Ground-state bootstrap of a triangle of double wells with a tail

On the whole of ℝ⁴, with ħ = 1, H = 0.5p_x² + 0.5p_y² + 0.5p_z² + 0.125p_w² + V and
  V = −(x² + y² + z² + w²) + (x⁴ + y⁴ + z⁴ + w⁴) − (xy + xz + yz + zw).
Bound the ground energy E₀ on both sides.

Bounds, including derived ones, are rounded outwards (lower ones down, upper ones up). Widths and growth factors come from the printed numbers.

Expanded, V = x⁴ + y⁴ + z⁴ + w⁴ − x² − xy − xz − y² − yz − z² − zw − w². The ground state is invariant under (x, y, z, w) → (−x, −y, −z, −w) and (x, y) → (y, x). The partial derivatives of V are
  V_x = 4x³ − 2x − y − z
  V_y = 4y³ − x − 2y − z
  V_z = 4z³ − x − y − 2z − w
  V_w = 4w³ − z − 2w
Stationarity, ⟨[H, O]⟩ = 0, gives
  O = xp_x: ⟨p_x²⟩ = 4⟨x⁴⟩ − 2⟨x²⟩ − ⟨xy⟩ − ⟨xz⟩
  O = zp_z: ⟨p_z²⟩ = 4⟨z⁴⟩ − ⟨xz⟩ − ⟨yz⟩ − 2⟨z²⟩ − ⟨zw⟩
  O = wp_w: ⟨p_w²⟩ = 16⟨w⁴⟩ − 4⟨zw⟩ − 8⟨w²⟩
  O = xp_z − zp_x: −4⟨x³z⟩ + 4⟨xz³⟩ − ⟨x²⟩ − ⟨xy⟩ − ⟨xw⟩ + ⟨yz⟩ + ⟨z²⟩ = 0
  O = 0.25xp_w − wp_x: −4⟨x³w⟩ + ⟨xw³⟩ − 0.25⟨xz⟩ + 1.5⟨xw⟩ + ⟨yw⟩ + ⟨zw⟩ = 0
  O = yp_z − zp_y: −4⟨y³z⟩ + 4⟨yz³⟩ − ⟨xy⟩ + ⟨xz⟩ − ⟨y²⟩ − ⟨yw⟩ + ⟨z²⟩ = 0
So E₀ = ⟨ε⟩, with ε = 3x⁴ + 3y⁴ + 3z⁴ + 3w⁴ − 2x² − 2xy − 2xz − 2y² − 2yz − 2z² − 2zw − 2w².

Every state has ⟨O†O⟩ ≥ 0, and the ground state also has ⟨O†[H, O]⟩ ≥ 0, as O cannot lower its energy. For O = ∂_x + W, with a polynomial W, these are ⟨P⟩ ≥ 0 and ⟨N⟩ ≥ 0, where
  P = xV_x + W² − W_x, N = ½V_xx − 2WV_x + 0.5W_x² + 0.5W_y² + 0.5W_z² + 0.125W_w², and likewise in the other variables, with their own ⟨p²⟩ from above as the first term of P.

From below:
  O = ∂_x + 1.3x − 0.5y − 0.4z − 0.2w: P₁ = 4x⁴ − 0.31x² − 2.3xy − 2.04xz − 0.52xw + 0.25y² + 0.4yz + 0.2yw + 0.16z² + 0.16zw + 0.04w² − 1.3
  O = ∂_y − 0.5x + 1.3y − 0.4z − 0.2w: P₂ = 4y⁴ + 0.25x² − 2.3xy + 0.4xz + 0.2xw − 0.31y² − 2.04yz − 0.52yw + 0.16z² + 0.16zw + 0.04w² − 1.3
  O = ∂_z − 0.4x − 0.4y + 1.5z − 0.6w: P₃ = 4z⁴ + 0.16x² + 0.32xy − 2.2xz + 0.48xw + 0.16y² − 2.2yz + 0.48yw + 0.25z² − 2.8zw + 0.36w² − 1.5
  O = ∂_w − 0.2x − 0.2y − 0.6z + 1.6w: P₄ = 16w⁴ + 0.04x² + 0.08xy + 0.24xz − 0.64xw + 0.04y² + 0.24yz − 0.64yw + 0.36z² − 5.92zw − 5.44w² − 1.6
  ε − 0.5P₁ − 0.5P₂ − 0.5P₃ − 0.125P₄ = x⁴ + y⁴ + z⁴ + w⁴ − 2.055x² + 0.13xy − 0.11xz − 2.055y² − 0.11yz − 2.33z² − 0.02zw − 1.54w² + 2.25
This is −2.1 plus a sum of squares, whose exact Gram matrix has size 9.
Hence E₀ ≥ −2.1.

From above:
  O = ∂_x + 2.5x − 0.2y − 0.2z: N₅ = −20x⁴ + 1.6x³y + 1.6x³z + 16x² + 4.2xy + 4.2xz − 0.4y² − 0.8yz − 0.4z² + 2.165
  O = ∂_y − 0.2x + 2.5y − 0.2z: N₆ = 1.6xy³ − 20y⁴ + 1.6y³z − 0.4x² + 4.2xy − 0.8xz + 16y² + 4.2yz − 0.4z² + 2.165
  O = ∂_z − 0.2x − 0.2y + 2.4z − 0.3w: N₇ = 1.6xz³ + 1.6yz³ − 19.2z⁴ + 2.4z³w − 0.4x² − 0.8xy + 4xz − xw − 0.4y² + 4yz − yw + 15.6z² + 3.6zw − 0.6w² + 1.93125
  O = ∂_w − 0.3z + 3.9w: N₈ = 2.4zw³ − 31.2w⁴ − 0.6z² + 6.6zw + 21.6w² + 0.94625
  −ε − 0.184N₅ − 0.184N₆ − 0.201N₇ − 0.112N₈ = 0.68x⁴ − 0.2944x³y − 0.2944x³z − 0.2944xy³ − 0.3216xz³ + 0.68y⁴ − 0.2944y³z − 0.3216yz³ + 0.8592z⁴ − 0.4824z³w − 0.2688zw³ + 0.4944w⁴ − 0.79x² + 0.6152xy + 0.5704xz + 0.201xw − 0.79y² + 0.5704yz + 0.201yw − 0.9212z² + 0.5372zw − 0.2986w² − 1.29088125
This is −2.35 plus a sum of squares, whose exact Gram matrix has size 11.
Hence E₀ ≤ 2.35.

Give weight 1 to x, y, z and w and weight 2 to each momentum. Both conditions, for all O up to a total weight, and stationarity, for products of two such O, form a semidefinite program in the moments. Its least and greatest ⟨H⟩ bound E₀, and its duals are checked exactly. The width between the bounds is relative to the zero-point energy, E₀ − min V ≈ 4.70.

constraints | free moments | lower | upper | width | seconds
⟨V⟩ with position moments only | 29 | −4.0927 | none | — | 0.02
weight 2, without ⟨O†[H, O]⟩ ≥ 0 | 26 | −1.89 | none | — | 0.04
weight 2 (19 operators) | 26 | −1.89 | 2.20 | 0.87 | 0.06
weight 3 (55 operators) | 88 | 0.49 | 1.17 | 0.14 | 0.6
weight 4 (140 operators) | 228 | 0.6036 | 0.73 | 0.027 | 19

Trial states give E₀ ≤ 0.76 (Hartree product) and E₀ ≤ 0.6096 (26 oscillator states a variable). The bootstrap's upper bound passes the first at weight 4.

With constraints left out at weight 3, each bound's distance from the opposite end of the best interval, [0.6036, 0.6096], grows by the factor in brackets:

restriction | lower | upper
momenta appear in no product | 0.40 (×1.8) | 1.92 (×2.3)
no O above weight 2 mixes variables | 0.34 (×2.3) | 1.21 (×1.1)
no O above weight 2 mixes three variables | 0.49 (×1.0) | 1.17 (×1.0)
⟨O†O⟩ only to weight 2 | −1.86 (×21) | 2.19 (×2.8)
no O of weight 3 acts on w | 0.15 (×3.8) | 1.33 (×1.3)

The same constraints bound other means. The further columns are uncertified.

mean of | certified at weight 3 | a loose optimum at weight 2, without ⟨O†[H, O]⟩ ≥ 0 | Hartree product state
x² | [0.38, 0.72] | 1.037 | 0.62
z² | [0.39, 0.85] | 1.16 | 0.75
w² | [0.27, 0.62] | 0.79 | 0.54
xy | [0.08, 0.51] | 0.76 | 0.37
zw | [0.04, 0.57] | 0.72 | 0.46
yw | [−0.10, 0.48] | 0.60 | 0.38
x⁴ | [0.43, 0.93] | 1.076 | 0.78
p_x² | [0.73, 1.24] | 0.66 | 1.07

The loose optimum has ⟨x⁴⟩/⟨x²⟩² = 1.00, as if |x| took a single value, while the true ratio is in [0.8, 6.5]. The covariance of x and y is in [0.08, 0.51], so they are correlated. The harmonic approximation min V + ½Σω, with min V ≈ −4.093 and ω ≈ 1.37, 2.94, 3.35, 3.56, gives 1.517, which is provably too high.